16 + 2 unequal charges on the sphere S² with the logarithmic repulsion −ln r

18 classical particles lie on the unit sphere in ℝ³: 16 of kind A with charge q = 1 and 2 of kind B with charge q = 3. A pair at chord distance r has the energy qq′ times −ln r. Enclose the lowest total energy E₀.

Bounds are rounded outwards (lower ones down, upper ones up). Unless stated otherwise, gaps come from the printed bounds.

With t = x·y = 1 − r²/2, two unit charges have f(t) = −½ ln(2 − 2t). The zonal polynomials of S² are P₁ = t, P₂ = (3t² − 1)/2, P₃ = (5t³ − 3t)/2, P₄ = (35t⁴ − 30t² + 3)/8, … By the addition theorem, Σ_ij z_i z_j P_k(t_ij) ≥ 0 for any weights z.

First take z = q. Then any h = Σ c_k P_k ≤ f with c₁, c₂, … ≥ 0 gives E₀ ≥ [484c₀ − 34h(1)]/2, as Σq = 22 and Σq² = 34. That is the Delsarte–Yudin problem for M = 242/17 ≈ 14.235 equal particles. If their low multipoles vanished, a particle's partners would have Σ t^j = M⟨t^j⟩ − 1, with the uniform average ⟨t^j⟩, that is −1, 3.7451, −1, 1.8471, −1, 1.0336, … The best h of degree m touches f at the nodes t of their Gauss or Radau rule, with weights w, and proves 17 Σ w f. The table uses the unrounded t and w.
m | t (w) | f(t) | lower bound
1 | −0.076 (13.24) | −0.3830 | −86.2
2 | −1 (3.24), 0.224 (9.99) | −0.6931, −0.2195 | −75.50
3 | −0.625 (6.34), 0.429 (6.9) | −0.5892, −0.06612 | −71.26
4 | −1 (1.33), −0.396 (6.31), 0.505 (5.6) | −0.6931, −0.5135, 0.004805 | −70.25
5 | −0.851 (2.72), −0.254 (5.45), 0.531 (5.07) | −0.6543, −0.4596, 0.03220 | −70.03

A single h touches f at the same t for all pairs, whatever their charges. Instead give pairs of the kinds a and b their own h_ab = c_ab + Σ G_k[a, b] P_k ≤ f. If the matrices G_k are positive semidefinite, each multipole term T_k = ½ Σ_ij q_i q_j G_k[a_i, a_j] P_k(t_ij) is nonnegative, and E is a constant plus Σ_pairs qq′(f − h_ab) + Σ T_k. A certificate of degree 4, checked in interval arithmetic, is
h_AA = −0.23138 + 0.6545 P₁ + 0.2748 P₂ + 0.123 P₃ + 0.0408 P₄
h_AB = −0.24536 + 0.6077 P₁ + 0.2165 P₂ + 0.0714 P₃ + 0.0148 P₄
h_BB = −0.26336 + 0.5643 P₁ + 0.1706 P₂ + 0.0415 P₃ + 0.0054 P₄
The G_k pass an exact positivity test, with determinants 3.5×10⁻⁵, 8.6×10⁻⁶, 6.5×10⁻⁶, 1.3×10⁻⁶. The constant is qq′c_ab for each pair, less ½q² Σ_k G_k[a, a] for each particle:
E₀ ≥ 120 × (−0.23138) + 96 × (−0.24536) + 9 × (−0.26336) − 8 × 1.0931 − 9 × 0.7818 = −69.4714.

Semidefinite programs give the best certificates. The middle columns are the dual optimum's nearest shell with at least 0.05 partners, as t (partners), and are uncertified.
degree | A around A | A around B | B around B | lower bound | seconds
1 | −0.02 (15) | −0.128 (16) | −0.247 (1) | −86.0 | 0.07
2 | 0.301 (11.48) | 0.142 (11.68) | −0.044 (1) | −75.15 | 0.07
4 | 0.62 (5.98) | 0.328 (8.63) | 0.055 (0.37) | −69.461 | 0.1
5 | 0.667 (4.96) | 0.37 (7.59) | 0.036 (0.6) | −68.960 | 0.1
7 | 0.686 (4.4) | 0.429 (6.09) | 0.13 (0.53) | −68.7388 | 0.2
12 | 0.688 (4.21) | 0.432 (6.79) | −0.512 (0.9) | −68.7323 | 0.4
20 | 0.688 (4.2) | 0.432 (6.76) | −0.5 (1) | −68.7315 | 0.8

The best of 800 numerical descents (point group Cs) has its nearest pairs in these ranges (up to four in a row).
pairs | t (partners) | energy of all such pairs
A around A | 0.74 to 0.61 (4), 0.52 (0.13), 0.46 to 0.43 (0.5), 0.26 (0.25) | −32.1445
A around B | 0.48 to 0.41 (6.5), 0.003 (0.5), −0.1 to −0.11 (2), −0.22 (1) | −31.4640
B around B | −0.54 (1) | −5.0750
So −68.7315 ≤ E₀ ≤ −68.6835. Relative to the correlation energy (the 25.23 saved over random positions), the gap is 5.3% with a single h of degree 5, and with matrices 69% at degree 1, 26% at 2, 3.1% at 4, 1.1% at 5, 0.22% at 7, 0.19% at 12 and 0.19% at 20.

From unrounded values, the last gap comes from f − h on AA pairs (32%), T₇ (27%), f − h on AB pairs (7%), T₆ (6%) and other terms, each no larger (28% in all). In the degree-20 certificate, the top eigenvectors of G₁, G₂, …, times the charges, weight a B 2.71, 2.16, 1.41, 0.52, −0.42, −1.3 times as much as an A, against the charge ratio 3.